Power iteration with two-sided bounds for atoms coupled to cavities on two tetrahedra that share a corner

The bonds ⟨ij⟩ are 1–2, 1–3, 1–4, 2–3, 2–4, 3–4, 4–5, 4–6, 4–7, 5–6, 5–7, 6–7. N bosonic excitations hop by −Σ t(bᵢ†bⱼ + bⱼ†bᵢ). On sites 1, 2, 3, 5, 6 and 7 a two-level atom holds at most one, at energy δ, and elsewhere a cavity holds any number, at energy 0. Enclose the lowest eigenvalue E₀ for
  (a) N = 2; t = 1; δ = −3
  (b) N = 2; t = 1; δ = 2
  (c) N = 2; t = 3; δ = −4
  (d) N = 2; t = 3 on 1–2, 1–3, 2–3, 5–6, 5–7, 6–7 and 2 elsewhere; δ = 1

Bounds are rounded outwards (lower ones down, upper ones up). Percentages come from the rounded numbers as printed.

(a) Use the symmetric wavefunction ψ of the N positions, labelled by the sites' occupations. A hop from a site with n bosons then carries a factor n. No off-diagonal element is positive, so by Perron–Frobenius some ground state is nonnegative and has every symmetry. Up to the site permutations (1 5 2 6 3 7) and (1 2), the amplitudes (with their weights) are ψ₁ on 1100000 (12), ψ₂ on 1001000 (12), ψ₃ on 1000100 (18), ψ₄ on 0002000 (1). The weight w counts the configurations that share an amplitude, times N!/Π nᵢ!. H is symmetric for the squared norm Σ wψ², and ⟨H⟩ = Σ wψ(Hψ)/Σ wψ². On the amplitudes, H acts as
  (Hψ)₁ = −8ψ₁ − 2ψ₂
  (Hψ)₂ = −2ψ₁ − 5ψ₂ − 3ψ₃ − ψ₄
  (Hψ)₃ = −2ψ₂ − 10ψ₃
  (Hψ)₄ = −12ψ₂

For any positive ψ, E₀ lies between the least and the greatest ratio Hψ/ψ (Collatz–Wielandt), taken entry by entry. A well-chosen constant minus H amplifies the ground state, at least for the first few steps. Apply −4 − H repeatedly, removing common factors. Each row gives valid bounds, rounded outwards, with the first entry that sets each, and the best are kept:
ψ | Hψ | least ratio | greatest ratio
(1, 1, 1, 1) | (−10, −11, −12, −12) | −12.0000 (ψ₃) | −10.0000 (ψ₁)
(6, 7, 8, 8) | (−62, −79, −94, −84) | −11.7500 (ψ₃) | −10.3333 (ψ₁)
(38, 51, 62, 52) | (−406, −569, −722, −612) | −11.7693 (ψ₄) | −10.6842 (ψ₁)
(254, 365, 474, 404) | (−2762, −4159, −5470, −4380) | −11.5401 (ψ₃) | −10.8415 (ψ₄)
The last ψ has ⟨H⟩ = −75074556/6580276 ≤ −11.4090.

Hence −11.5401 ≤ E₀ ≤ −11.4090, a gap of 2.4% of the trial energy's depth below the best unsymmetrized configuration (at −6). Numerically (uncertified) E₀ ≈ −11.4259, so the lower bound has 87% of the slack.

(b) Now
  (Hψ)₁ = 2ψ₁ − 2ψ₂
  (Hψ)₂ = −2ψ₁ − 3ψ₃ − ψ₄
  (Hψ)₃ = −2ψ₂
  (Hψ)₄ = −12ψ₂

Apply 3 − H repeatedly:
ψ | Hψ | least ratio | greatest ratio
(1, 1, 1, 1) | (0, −6, −2, −12) | −12.0000 (ψ₄) | 0.0000 (ψ₁)
(3, 9, 5, 15) | (−12, −36, −18, −108) | −7.2000 (ψ₄) | −3.6000 (ψ₃)
(7, 21, 11, 51) | (−28, −98, −42, −252) | −4.9412 (ψ₄) | −3.8181 (ψ₃)
(49, 161, 75, 405) | (−224, −728, −322, −1932) | −4.7704 (ψ₄) | −4.2933 (ψ₃)
The last ψ has ⟨H⟩ = −2755368/605139 ≤ −4.5532.

Hence −4.7704 ≤ E₀ ≤ −4.5532, a gap of 4.8% of the trial energy's depth below the best unsymmetrized configuration (at 0). Numerically E₀ ≈ −4.5585, so the lower bound has 98% of the slack.

(c) Now
  (Hψ)₁ = −14ψ₁ − 6ψ₂
  (Hψ)₂ = −6ψ₁ − 10ψ₂ − 9ψ₃ − 3ψ₄
  (Hψ)₃ = −6ψ₂ − 20ψ₃
  (Hψ)₄ = −36ψ₂

Apply −10 − H repeatedly:
ψ | Hψ | least ratio | greatest ratio
(1, 1, 1, 1) | (−20, −28, −26, −36) | −36.0000 (ψ₄) | −20.0000 (ψ₁)
(5, 9, 8, 13) | (−124, −231, −214, −324) | −26.7500 (ψ₃) | −24.8000 (ψ₁)
(74, 141, 134, 194) | (−1882, −3642, −3526, −5076) | −26.3135 (ψ₃) | −25.4324 (ψ₁)
The last ψ has ⟨H⟩ = (−1671216 − 6162264 − 8504712 − 984744)/(65712 + 238572 + 323208 + 37636) ≤ −26.0445.

Hence −26.3135 ≤ E₀ ≤ −26.0445, a gap of 1.5% of the trial energy's depth below the best unsymmetrized configuration (at −8). Numerically E₀ ≈ −26.0531, so the lower bound has 97% of the slack.

(d) Now
  (Hψ)₁ = −4ψ₁ − 4ψ₂
  (Hψ)₂ = −4ψ₁ − 5ψ₂ − 6ψ₃ − 2ψ₄
  (Hψ)₃ = −4ψ₂ − 10ψ₃
  (Hψ)₄ = −24ψ₂

Apply 1 − H repeatedly:
ψ | Hψ | least ratio | greatest ratio
(1, 1, 1, 1) | (−8, −17, −14, −24) | −24.0000 (ψ₄) | −8.0000 (ψ₁)
(9, 18, 15, 25) | (−108, −266, −222, −432) | −17.2800 (ψ₄) | −12.0000 (ψ₁)
(117, 284, 237, 457) | (−1604, −4224, −3506, −6816) | −14.9147 (ψ₄) | −13.7094 (ψ₁)
The last ψ has ⟨H⟩ = −34718916/2352031 ≤ −14.7612.

Hence −14.9147 ≤ E₀ ≤ −14.7612, a gap of 1.0% of the trial energy's depth below the best unsymmetrized configuration (at 0). Numerically E₀ ≈ −14.7687, so the lower bound has 95% of the slack.